Relaxation rate of a birth–death process with inflow

A count n = 0, 1, 2, … rises by one at rate b(n) = 16 (inflow) and falls by one at rate d(n) = 2n + 0.2n(n − 1) (decay + pairwise competition). Bound the generator's gap Δ, with no cut-off on n.

Bounds are rounded outwards (lower ones down, upper ones up), and the constant B in Hardy's inequality is rounded up. Percentages come from the printed bounds.

For any observable f, the differences f(n+1) − f(n) decay under a tridiagonal matrix whose row n is −d(n), a(n) = b(n) + d(n+1), −b(n+1). Constants drop out, so its lowest level is Δ. A positive trial vector with successive ratios v(n) gives Chen's Barta-type bound Δ ≥ inf κ(n), κ = a(n) − d(n)/v(n−1) − b(n+1)v(n).
With v = 1, κ = 0.4n + 2, and runs 2, 2.4, 2.8, 3.2, 3.6, 4, …. Its least value is at n = 0, so Δ ≥ 2.

From π(n+1)/π(n) = b(n)/d(n+1), the equilibrium π runs 0.0018, 0.014, 0.051, 0.114, 0.176, 0.201, 0.179, 0.128, 0.075, 0.037, 0.016, 0.0057, …, with median 5. Hardy's inequality gives Δ ≥ 1/(4B), where B is the largest product of a tail's probability and the resistance Σ1/(πb) between it and the median. From the unrounded π, the largest on each side are 0.1815 × 0.9027 for n ≤ 3 and 0.2633 × 0.6612 for n ≥ 7. So Δ ≥ 1/(4 × 0.175) ≥ 1.42.

To force κ ≥ x, take p(n) = b(n+1)v(n) from the pivots p(n) = a(n) − x − b(n)d(n)/p(n−1):
n | b | d | a | p at x = 3.96, rounded down | at 3.98, up
0 | 16 | 0 | 18 | 14.04 | 14.02
1 | 16 | 2 | 20.4 | 14.16 | 14.14
2 | 16 | 4.4 | 23.2 | 14.26 | 14.25
3 | 16 | 7.2 | 26.4 | 14.36 | 14.34
4 | 16 | 10.4 | 30 | 14.45 | 14.42
5 | 16 | 14 | 34 | 14.53 | 14.49
6 | 16 | 18 | 38.4 | 14.61 | 14.55
7 | 16 | 22.4 | 43.2 | 14.7 | 14.59
8 | 16 | 27.2 | 48.4 | 14.83 | 14.6
9 | 16 | 32.4 | 54 | 15.08 | 14.52
10 | 16 | 38 | 60 | 15.72 | 14.15
11 | 16 | 44 | 66.4 | 17.65 | 12.67
12 | 16 | 50.4 | 73.2 | – | 5.574
13 | 16 | 57.2 | 80.4 | – | −87.77
As p(11) ≥ b(12), continue with v = 1. Then κ(12 + j) − 3.96 ≥ 0.4j + 2.84 ≥ 0, so Δ ≥ 3.96. The pivot −87.77 shows that a finite block has a level at or below 3.98, so Δ ≤ 3.98.

The same two tests, with x optimized:
pivots kept | tail v | Δ ≥ | Δ ≤ | width over the best upper bound | seconds
2 | 1 | 2.35 | 13.5 | 281% | 0.02
5 | 1 | 3.28 | 7.01 | 94% | 0.02
7 | 1 | 3.71 | 5.14 | 36% | 0.03
10 | 1 | 3.948 | 4.12 | 4.3% | 0.01
12 | 1 | 3.9690 | 3.991 | 0.55% | 0.02
15 | 1 | 3.97136 | 3.97172 | 0.0091% | 0.02
17 | 1 | 3.97139 | 3.97141 | <0.001% | 0.03

So 3.97139 ≤ Δ ≤ 3.97141, a width of under 0.001% of the upper bound. Hardy reaches 36% of that bound, and v = 1 reaches 50%. The test function n has ⟨b⟩/Var n ≈ 16.0/3.95, about 1.02 times that bound (uncertified).